A ground-state mean from energy bounds: a compass model in a field on an infinite decorated chain of three sites per cell

Each site has a spin ½ with Pauli matrices X, Y, Z, and a string is a product of these. H is the sum of h over all shifts of the site numbers by multiples of 3. Its ground-state energy is e₀ for each copy of h. Enclose ⟨O⟩ in any ground state that those shifts leave unchanged, for
  (a) h = −2Z₁Z₂ − 2Y₂Y₃ − 2X₂X₅ − X₃X₄ − X₁ − X₂ − X₃
    O = X₁ + X₂ + X₃
  (b) h = −Z₁Z₂ − Y₂Y₃ − 3X₂X₅ − 2X₃X₄ − X₁ − X₂ − X₃
    O = Y₂Y₃
  (c) h = −Z₁Z₂ − Y₂Y₃ − X₂X₅ − X₃X₄ − X₁ − X₂ − X₃
    O = Z₁Z₂

Bounds are rounded outwards (lower ones down, upper ones up). Percentages come from the rounded numbers as printed.

(a) For an upper bound, take the state (unnormalized, with Z = 1 on ↑), repeated every three sites:
  3|↑↑↑⟩ + 4|↑↑↓⟩ + 3|↑↓↑⟩ + 2|↑↓↓⟩ + 2|↓↑↑⟩ + 3|↓↑↓⟩ + 4|↓↓↑⟩ + 3|↓↓↓⟩ on sites 1, 2 and 3, with ⟨X₁⟩ = ⟨X₃⟩ = 18/19, ⟨X₂⟩ = 17/19, ⟨Z₁Z₂⟩ = ⟨Y₂Y₃⟩ = 6/19
A term's mean is the product of its parts' means in the blocks. This gives ⟨h⟩ = −2·(6/19) − 2·(6/19) − 2·(17/19)·(17/19) − (18/19)·(18/19) − 18/19 − 17/19 − 18/19 = −2365/361 ≤ −6.5512.

From here on, consider only states that H's shifts leave unchanged, so that a string and its shifts have the same mean. If K = h + λO has ⟨K⟩ ≥ L in every such state, then in a ground state λ⟨O⟩ is at least L minus the trial energy.

For λ = 1, K = −2Z₁Z₂ − 2Y₂Y₃ − 2X₂X₅ − X₃X₄. On any set of mutually anticommuting strings P, Σ⟨P⟩² ≤ 1, because the operator Σ⟨P⟩P has the mean Σ⟨P⟩² and squares to that same number. These inequalities can be added with weights. The weighted sets
  1 × {Y₂Y₃, X₃X₄}
  5 × {Z₁Z₂, Y₂Y₃, X₂X₅}
  1 × {X₃X₄, Z₄Z₅}
add up to 6⟨Z₁Z₂⟩² + 6⟨Y₂Y₃⟩² + 5⟨X₂X₅⟩² + 2⟨X₃X₄⟩² ≤ 7. By Cauchy–Schwarz, with each squared coupling divided by its coefficient in that sum,
  ⟨K⟩² ≤ 7·(4/6 + 4/6 + 4/5 + 1/2) = 553/30,
so ⟨O⟩ ≥ (−√(553/30) + 6.5512) ≥ 2.257.

For λ = −4, K = −2Z₁Z₂ − 2Y₂Y₃ − 2X₂X₅ − X₃X₄ − 5X₁ − 5X₂ − 5X₃. The weighted sets
  10 × {Z₁Z₂, X₁}
  10 × {Z₁Z₂, Y₂Y₃, X₂}
  10 × {Y₂Y₃, X₃}
  1 × {Y₂Y₃, X₃X₄}
  4 × {Z₁Z₂, Y₂Y₃, X₂X₅}
  1 × {X₃X₄, Z₄Z₅}
add up to 25⟨Z₁Z₂⟩² + 25⟨Y₂Y₃⟩² + 4⟨X₂X₅⟩² + 2⟨X₃X₄⟩² + 10⟨X₁⟩² + 10⟨X₂⟩² + 10⟨X₃⟩² ≤ 36. By Cauchy–Schwarz,
  ⟨K⟩² ≤ 36·(4/25 + 4/25 + 4/4 + 1/2 + 25/10 + 25/10 + 25/10) = 8388/25,
so ⟨O⟩ ≤ (√(8388/25) − 6.5512)/4 ≤ 2.942.

Hence 2.257 ≤ ⟨O⟩ ≤ 2.942, which is 11% of [−3, 3]. Numerically (uncertified, on a ring of 12 sites) ⟨O⟩ ≈ 2.830.

(b) For an upper bound, take the state, repeated every three sites:
  7|↑↑↑⟩ + 6|↑↑↓⟩ + 6|↑↓↑⟩ + 7|↑↓↓⟩ + 7|↓↑↑⟩ + 6|↓↑↓⟩ + 6|↓↓↑⟩ + 7|↓↓↓⟩ on sites 3, 4 and 5, with ⟨X₃⟩ = 1, ⟨Y₃⟩ = ⟨Y₅⟩ = 0, ⟨X₄⟩ = ⟨X₅⟩ = ⟨X₃X₄⟩ = 84/85, ⟨Z₄Z₅⟩ = 13/85
This gives ⟨h⟩ = −13/85 − 3·(84/85)·(84/85) − 2·(84/85) − 84/85 − 84/85 − 1 ≤ −8.0357.

For λ = 1, K = −Z₁Z₂ − 3X₂X₅ − 2X₃X₄ − X₁ − X₂ − X₃. The weighted sets
  1 × {Z₁Z₂, X₁}
  1 × {Z₁Z₂, X₂}
  1 × {X₃}
  3 × {Z₁Z₂, X₂X₅}
  2 × {X₃X₄, Z₄Z₅}
add up to 7⟨Z₁Z₂⟩² + 3⟨X₂X₅⟩² + 2⟨X₃X₄⟩² + ⟨X₁⟩² + ⟨X₂⟩² + ⟨X₃⟩² ≤ 8. By Cauchy–Schwarz,
  ⟨K⟩² ≤ 8·(1/7 + 9/3 + 4/2 + 1 + 1 + 1) = 456/7,
so ⟨O⟩ ≥ (−√(456/7) + 8.0357) ≥ −0.036.

For λ = −3/2, K = −Z₁Z₂ − (5/2)Y₂Y₃ − 3X₂X₅ − 2X₃X₄ − X₁ − X₂ − X₃. The weighted sets
  1 × {Z₁Z₂, X₁}
  1 × {Z₁Z₂, Y₂Y₃, X₂}
  1 × {Y₂Y₃, X₃}
  2 × {Y₂Y₃, X₃X₄}
  3 × {Z₁Z₂, Y₂Y₃, X₂X₅}
add up to 5⟨Z₁Z₂⟩² + 7⟨Y₂Y₃⟩² + 3⟨X₂X₅⟩² + 2⟨X₃X₄⟩² + ⟨X₁⟩² + ⟨X₂⟩² + ⟨X₃⟩² ≤ 8. By Cauchy–Schwarz,
  ⟨K⟩² ≤ 8·(1/5 + (25/4)/7 + 9/3 + 4/2 + 1 + 1 + 1) = 2546/35,
so ⟨O⟩ ≤ (√(2546/35) − 8.0357)/(3/2) ≤ 0.329.

Hence −0.036 ≤ ⟨O⟩ ≤ 0.329, which is 18% of [−1, 1]. Numerically ⟨O⟩ ≈ 0.100.

(c) For an upper bound, take the state, repeated every three sites:
  5|↑↑↑⟩ + 6|↑↑↓⟩ + 5|↑↓↑⟩ + 4|↑↓↓⟩ + 4|↓↑↑⟩ + 5|↓↑↓⟩ + 6|↓↓↑⟩ + 5|↓↓↓⟩ on sites 1, 2 and 3, with ⟨X₁⟩ = ⟨X₃⟩ = 50/51, ⟨X₂⟩ = 49/51, ⟨Z₁Z₂⟩ = ⟨Y₂Y₃⟩ = 10/51
This gives ⟨h⟩ = −10/51 − 10/51 − (49/51)·(49/51) − (50/51)·(50/51) − 50/51 − 49/51 − 50/51 ≤ −5.1980.

For λ = 1, K = −Y₂Y₃ − X₂X₅ − X₃X₄ − X₁ − X₂ − X₃. The weighted sets
  1 × {X₁}
  1 × {Y₂Y₃, X₂}
  1 × {Y₂Y₃, X₃}
  1 × {Y₂Y₃, X₃X₄}
  1 × {Y₂Y₃, X₂X₅}
add up to 4⟨Y₂Y₃⟩² + ⟨X₂X₅⟩² + ⟨X₃X₄⟩² + ⟨X₁⟩² + ⟨X₂⟩² + ⟨X₃⟩² ≤ 5. By Cauchy–Schwarz,
  ⟨K⟩² ≤ 5·(1/4 + 1 + 1 + 1 + 1 + 1) = 105/4,
so ⟨O⟩ ≥ (−√(105/4) + 5.198) ≥ 0.074.

For λ = −1, K = −2Z₁Z₂ − Y₂Y₃ − X₂X₅ − X₃X₄ − X₁ − X₂ − X₃. The weighted sets
  1 × {Z₁Z₂, X₁}
  1 × {Z₁Z₂, Y₂Y₃, X₂}
  1 × {Y₂Y₃, X₃}
  1 × {Z₁Z₂, Y₂Y₃, X₂X₅}
  1 × {X₃X₄, Z₄Z₅}
add up to 4⟨Z₁Z₂⟩² + 3⟨Y₂Y₃⟩² + ⟨X₂X₅⟩² + ⟨X₃X₄⟩² + ⟨X₁⟩² + ⟨X₂⟩² + ⟨X₃⟩² ≤ 5. By Cauchy–Schwarz,
  ⟨K⟩² ≤ 5·(4/4 + 1/3 + 1 + 1 + 1 + 1 + 1) = 95/3,
so ⟨O⟩ ≤ (√(95/3) − 5.198) ≤ 0.430.

Hence 0.074 ≤ ⟨O⟩ ≤ 0.430, which is 18% of [−1, 1]. Numerically ⟨O⟩ ≈ 0.197.